Weighted clusters for a compass-type model on a partly bond-decorated Union Jack lattice, K = (1, 1, 1)

Spins 1/2 with Pauli matrices σ = (X, Y, Z) sit on the infinite Union Jack lattice with an extra site on each bond of one kind. Its 2D cell has four sites (A, B, C1, C2), and C1(1,0) is C1 shifted by (1,0) cells. Each cell's eight bonds form three symmetry classes:
class 1, K₁ = 1: x-bonds A–C1, A–C2; y-bonds A–C1(1,0), A–C2(0,1) (making a connected net)
class 2, K₂ = 1: x-bond A–B(0,1); y-bond A–B(−1,0) (original bonds, making chains)
class 3, K₃ = 1: z-bonds A–B, A–B(−1,1) (original bonds, making chains)
H = Σ K σᵞᵢσᵞⱼ counts each bond once. Here γ is the bond's own axis. Bound the ground-state energy per site, e.

Bounds are rounded outwards (lower ones down, upper ones up). Gaps and percentages come from the printed numbers.

Let k₁, k₂, k₃ be the means of ⟨σᵞσᵞ⟩ over each class. Then e = k₁ + 0.5 k₂ + 0.5 k₃. A symmetry that permutes the bonds' axes permutes X, Y and Z with them, by a rotation that includes time reversal if the permutation is odd. A site's half of its bonds splits by axis into anticommuting sums, with norms (1.5, 1.5, 1) at A, (0.5, 0.5, 1) at B and (0.5, 0.5) at C1. Their squares add, so e ≥ −(1/4)√(1.5² + 1.5² + 1²) − (1/4)√(0.5² + 0.5² + 1²) − (1/2)√(0.5² + 0.5²) ≥ −1.2461.

Any state bounds e from above. These repeat a unit along the given cell vectors, perhaps with commuting or disjoint gates on top, so that interval arithmetic can evaluate them on the infinite lattice.
optimized unit | repeated by | e ≤
four unentangled spins | (1,0) (0,1) | −0.7637
four spins with 8 commuting gates exp(−iθSᶻSᶻ), one a bond, in local axes | (1,0) (0,1) | −0.8991
one 16-site cluster | (2,0) (1,−2) | −0.8708
one 16-site cluster joined by three 4-site gates | (2,0) (0,2) | −0.9029

For Anderson's cluster bound, spread one cell's total couplings, 4 for k₁, 2 for k₂ and 2 for k₃, over the matching terms in a cluster, to make an operator W. Averaged over its symmetry copies, ⟨W⟩ = 4e in the ground state, so e ≥ λ/4 for its lowest eigenvalue λ. The weights can be tuned, and other terms added with weights that cancel over equivalent places, since neither changes that average. These are five of 36 clusters tried with tuned weights, each the best trade-off of bound and simplicity in its size range, except IV, picked as a weaker contrast:
I, a square with two of its 13 neighbours: A, B, A(0,−1), C2, B(−1,0), C1(1,−1)
II, a class-3 bond with six of its ten neighbours: A, B, C2, C1(1,0), A(1,0), A(0,−1), B(−1,0), B(0,1)
III, a class-3 bond with nine of its ten neighbours: A, B, B(−1,1), C2, C1(1,0), A(1,0), A(0,−1), B(−1,0), B(0,1), C1, C2(0,1)
IV, B with its four neighbours and six further sites: B, A, A(1,−1), A(1,0), A(0,−1), B(1,−1), B(−1,1), C2, C1(1,0), C2(1,0), C1(1,−1)
V, A with its eight neighbours and four further sites: A, B(−1,0), B(0,1), B, B(−1,1), C1, C2, C1(1,0), C2(0,1), A(1,0), A(−1,0), A(0,1), A(0,−1)

The table has certified lower bounds on e, with the number of free weights in brackets. The gap is from a row's best bound to the best trial state's energy, relative to that energy's magnitude, 0.9029.
cluster | sites | bonds by class | equal weights | tuned weights | added pair terms | added four-site terms | gap | seconds
I | 6 | 3+2+2 | −1.1923 | −1.1442 (4) | −1.1442 (21) | −1.1442 (77) | 27% | 0.3
II | 8 | 4+4+3 | −1.1094 | −1.0867 (3) | −1.0867 (14) | not run | 20% | 0.1
III | 11 | 6+4+4 | −1.0682 | −1.0461 (5) | −1.0340 (37) | not run | 15% | 8
IV | 11 | 8+2+4 | −1.2062 | −1.1104 (2) | −1.1104 (6) | not run | 23% | 0.8
V | 13 | 8+6+6 | −1.0688 | −1.0266 (3) | −1.0266 (15) | not run | 14% | 14
On V, tuned weights close 25% of the gap from −1.0688 and added pair terms none. The 8 sites of II beat the 11 of IV by 0.0237.

Number the sites of V from 1 to 13. Each row's terms share its weight evenly.
for | terms | equal weight | mean in a ground state of that W | tuned weight
k₁ | 1–6, 1–7, 1–8, 1–9 | 2 | −0.547 | 2.9
k₁ | 6–11, 7–13, 8–10, 9–12 | 2 | −0.636 | 1.1
k₂ | 1–2, 1–3 | 2/3 | −0.490 | 0.8
k₂ | 4–10, 4–13, 5–11, 5–12 | 4/3 | −0.462 | 1.2
k₃ | 1–4, 1–5 | 2/3 | −0.329 | 1.6
k₃ | 2–11, 2–13, 3–10, 3–12 | 4/3 | −0.561 | 0.4
Equal weights let k₃ be −0.561 on 2–11 but −0.329 on the equivalent 1–4. Tuning gives these two terms the weights 0.10 and 0.80, and both means become −0.415 in a mixture of the tuned W's lowest states. With these rounded weights, interval Cholesky factorization proves W ≥ −4.1070, so e ≥ −1.0268. The table's −1.0266 comes from a separate certificate, with the weights tuned to seven decimals.

The best lower bound is the table's entry for V with tuned weights, whose certificate isn't printed. So −1.0266 ≤ e ≤ −0.9029, which is 0.1392 to 0.2629 below the unentangled state's −0.7637. Diagonalizing 16 sites with periods (2,0) (0,2) gives an uncertified −0.9482.
uncertified mean | optimum of cluster V | best trial state | difference × coefficient in e
k₁ | −0.5523 | −0.5481 | 0.0042
k₂ | −0.5339 | −0.5204 | 0.0068
k₃ | −0.4147 | −0.1893 | 0.1127
The last column adds up to 0.1237, which is cluster V's gap.

Retuning cluster III, without added terms, at other values of K₂ gives these bounds, beside its uncertified means:
K₂ | e ≥ | k₁ | k₂ | k₃
0.25 | −0.8672 | −0.53 | −0.36 | −0.58
0.5 | −0.9182 | −0.55 | −0.45 | −0.50
0.75 | −0.9791 | −0.57 | −0.52 | −0.43
1.25 | −1.1168 | −0.59 | −0.58 | −0.34
1.5 | −1.1900 | −0.59 | −0.59 | −0.31
2 | −1.3418 | −0.59 | −0.62 | −0.27
Used as a trial state at another K₂, the original ground state has energy e + (0.5 k₂)(K₂ − 1), which can't be below that row's bound. Since e ≤ −0.9029, K₂ = 2 gives k₂ ≥ (−1.3418 + 0.9029)/0.5 ≥ −0.878 and K₂ = 0.25 gives k₂ ≤ (−0.8672 + 0.9029)/(−0.375) ≤ −0.095.